Two spinless fermions in a triple well, in one dimension

Two spinless fermions (ħ = m = 1) move in the continuum on the whole line, in the potential v(x) = −4/cosh²((x + 2.5)/0.75) − 4/cosh²(x/0.75) − 4.5/cosh²((x − 2.5)/0.75). They have the Rydberg-dressed repulsion w(r) = 2/[1 + r⁶]. E is the lowest level, and E′ the second level.

Bounds, including those on v and orbital energies, are rounded outwards (lower ones down, upper ones up). Tabulated gaps come from the printed numbers.

Cutting the line at ±6 with Neumann conditions can only lower E, and v ≥ −0.002 outside. With one or two particles out there, their repulsion dropped and the rest bounded as below, the energy is at least −2.952 − 0.002 = −2.954 or −2 × 0.002 = −0.004. So a lower bound for |x| < 6 holds on the whole line, up to −2.954.

Inside the cuts, orbitals 1 to 4 have energies of at least −2.9520, −2.6452, −2.4963, −0.8639. Dropping w gives E ≥ −2.9520 − 2.6452 = −5.5972.

A preliminary trial state gives E ≤ −5.57. Bazley's inequality w ≥ P[P(w + c)⁻¹P]⁻¹P − c holds for any projection P and shift c > 0. If P keeps the orbital products with energy under the cutoff −5.57 + c, all others stay at or above −5.57, and a finite matrix gives the bound. For the orbitals (1,2) alone, ⟨w⟩ ≈ 0.122 − 0.085 ≈ 0.037 would become 1/8.961 − 0.1 ≈ 0.012 at c = 0.1. The cutoff −5.47 keeps one state and gives −5.586. The best trial state's main configurations in the first eight orbitals have these uncertified weights.
orbitals | energy | in that matrix's lowest state | in the best trial state
(1,2) | −2.9520 − 2.6452 = −5.5972 | 1.0000 | 0.9681
(1,3) | −2.9520 − 2.4963 = −5.4483 | left out | 0.0305
(1,4) | −2.9520 − 0.8639 = −3.8159 | left out | 0.0003
(2,4) | −2.6452 − 0.8639 = −3.5091 | left out | 0.0003
(2,3) | −2.6452 − 2.4963 = −5.1415 | left out | 0.0003
(3,4) | −2.4963 − 0.8639 = −3.3602 | left out | 0.0002
all others | – | under 0.0005 | 0.0003

Rayleigh–Ritz with walls at ±6 gives upper bounds, and gaps are relative to w's effect, 0.0265.
c | cutoff | Neumann states | lower | upper | gap | time
0.1 | −5.47 | 1 | −5.586 | −5.560 | 98% | 50 ms
2 | −3.57 | 4 | −5.5724 | −5.5675 | 18% | 50 ms
5 | −0.57 | 29 | −5.57092 | −5.57007 | 3.2% | 50 ms
10 | 4.43 | 88 | −5.570718 | −5.570652 | 0.25% | 60 ms
30 | 24.43 | 319 | −5.570701 | −5.570690 | 0.042% | 0.17 s
So −5.570701 ≤ E ≤ −5.570690. Even without w, the enclosures of the orbital energies would leave a gap of 5.0×10⁻⁶. Removing one particle leaves one particle in [−2.95196, −2.95195], costing 2.618730 to 2.618751.

The same method encloses the other states.
state | bound without w (inside the cuts) | main orbitals and weight | lower | upper | minus E
second level | −5.4483 | (1,3), 97% | −5.419492 | −5.419477 | [0.151198, 0.151224]
third level | −5.1415 | (2,3), over 99% | −5.087210 | −5.087191 | [0.483480, 0.483510]

Other repulsions give:
w | E | E′ − E
0.2/[1 + r⁶] | [−5.59356, −5.59355] | [0.14822, 0.14825]
0.5/[1 + r⁶] | [−5.58869, −5.58867] | [0.14771, 0.14775]
1/[1 + r⁶] | [−5.58167, −5.58165] | [0.14793, 0.14797]
3/[1 + r⁶] | [−5.56260, −5.56257] | [0.15688, 0.15694]